Eight spin-polarized electrons on Haldane's sphere at 2l = 22 with V₁ and V₃ repulsion

N = 8 spin-polarized electrons share the 23 orbitals of one Landau level on a sphere, a finite shell with l = 11. That is one flux quantum above the value 2l = 3 N − 3 of Laughlin's ν = 1/3 state. With n_m the number of pairs of angular momentum 2l − m (m odd), and Haldane's pseudopotentials V_m as coefficients,
H = n₁ + 0.1 n₃.
Bound the ground-state energy E.

Bounds are rounded outwards (lower ones down, upper ones up), and the certificate's constant down. Gaps come from the printed numbers.

The 11 numbers n_m ≥ 0 sum to 28. Spread evenly over the pair states they give 5.19, the mean energy of all 490,314 states. The occupations 10000011110000000011100 of the L_z orbitals give E ≤ 2.39. An unrestricted determinant (0.1 s) gives E ≤ 1.79. The best vector in 12,346 occupation states (0.4 s) gives E ≤ 0.74. Gaps to the best upper bound are given as shares of the 4.45 gained below that mean.

Minimizing ⟨H⟩ over mean n_m, under conditions that every state obeys, bounds E from below. The rank-k density multipole has the square G_k = 8 + 2 Σ R_k(m) n_m ≥ 0, where the 6j symbol in R_k(m) = 23(−1)^m{11 11 22−m; 11 11 k} makes it a polynomial in x = (22 − m)(23 − m)/264 − 1: R₁ = x, R₂ = (264 x² + x − 88)/175.
The G_k with k ≤ 2 leave the bound at the trivial 0.
With G₁, …, G₃ alone, the minimum 0.31 has n₃ ≈ 3.19, n₅ ≈ 14.39, n₁₃ ≈ 4.03 and n₁₅ ≈ 6.39, where R₃ ≈ −0.455, −0.241, 0.281, −0.034 and G₁ = G₂ = G₃ = 0. Dually, with rounded multipliers, every V_m ≥ 0.0913 + 0.2332 R₁ + 0.2233 R₂ + 0.1037 R₃, and Σ R_k n_m ≥ −4, so E ≥ 28·0.0913 − 4·0.5602 ≥ 0.31.
Each row gives the bound, and the multipole that its minimum violates most, both from unrounded n_m.
conditions | E ≥ | gap | worst multipole | time
G_k, k ≤ 2 | 0.00 | 17% | G₇ = −11 | <1 ms
G_k, k ≤ 3 | 0.31 | 9.7% | G₁₂ = −1.8 | 1 ms
G_k, k ≤ 4 | 0.31 | 9.7% | G₁₂ = −1.8 | 1 ms
G_k, k ≤ 5 | 0.31 | 9.7% | G₁₂ = −1.8 | 2 ms
G_k, k ≤ 6 | 0.31 | 9.7% | G₁₂ = −1.8 | 2 ms
G_k, k ≤ 8 | 0.31 | 9.7% | G₁₂ = −1.8 | 3 ms
G_k, k ≤ 10 | 0.31 | 9.7% | G₁₂ = −1.8 | 4 ms
G_k, k ≤ 12 | 0.33 | 9.2% | G₁₄ = −4.5 | 6 ms
G_k, k ≤ 16 | 0.34 | 9.0% | all ≥ 0 | 8 ms

A rounded certificate for the full linear program subtracts
0.104 G₁ + 0.091 G₂ + 0.04 G₃ + 0.013 G₁₂ + 0.014 G₁₃ + 0.011 G₁₄
from H, leaving the constant −2.1840 and pair energies ≥ 0.0891. So E ≥ 28·0.0891 − 2.1840 ≥ 0.31. The best trial state's excess of 0.43 over that sits, by unrounded values, in G₃ (24%), G₂ (14%), G₁₃ (13%), G₁₄ (12%), G₁₂ (12%) and n₉ (8%), with the other 17% in smaller terms. The unrounded certificate, which isn't printed, proves the stronger 0.34.

For cubic O, O†O + OO† has no three-body part, so it constrains the n_m too. Its positivity for O = a†a†a† (T1: 29 blocks up to 4×4, 60 ms) leaves the bound as it is. Adding O = a†a†a (T2: 33 blocks up to 11×11, 0.2 s) gives 0.61 (gap 2.9%). In all, 0.61 ≤ E ≤ 0.74, with the lower bound from the run with T2, whose own certificate isn't printed.

The mean n_m for m ≤ 19 at each optimum, and the structure factor from all the unrounded n_m (uncertified):
m | x | spread evenly | linear program | + T1, T2 | best trial
1 | 0.75 | 4.76 | 0 | 0.00 | 0.01
3 | 0.44 | 4.32 | 3.49 | 6.10 | 7.27
5 | 0.16 | 3.87 | 13.43 | 7.62 | 5.12
7 | −0.09 | 3.43 | 0.71 | 2.75 | 3.27
9 | −0.31 | 2.99 | 0 | 1.46 | 2.78
11 | −0.50 | 2.55 | 0.68 | 2.08 | 2.62
13 | −0.66 | 2.10 | 3.56 | 3.20 | 2.42
15 | −0.79 | 1.66 | 5.16 | 2.45 | 1.99
17 | −0.89 | 1.22 | 0.96 | 1.84 | 1.39
19 | −0.95 | 0.77 | 0 | 0.45 | 0.80
G_k/8 for k = 1, …, 12, linear program: 0, 0, 0, 1.02, 2.94, 0.43, 0.18, 1.01, 1.19, 1.74, 0.73, 0.
+ T1, T2: 0.00, 0.07, 0.23, 0.92, 2.04, 1.04, 0.87, 0.90, 0.95, 0.79, 0.61, 0.42.
Best trial: 0.02, 0.08, 0.32, 0.93, 1.54, 1.40, 1.15, 0.89, 0.70, 0.58, 0.50, 0.49.

With the same H and other fluxes:
2l | E ≥ | E ≤
20 | 0.86 | 1.38
21 | 0.72 | 0.81
22 | 0.61 | 0.74
23 | 0.50 | 0.65
The cusp E(21) + E(23) − 2E(22) lies between −0.26 and 0.24, which leaves its sign open.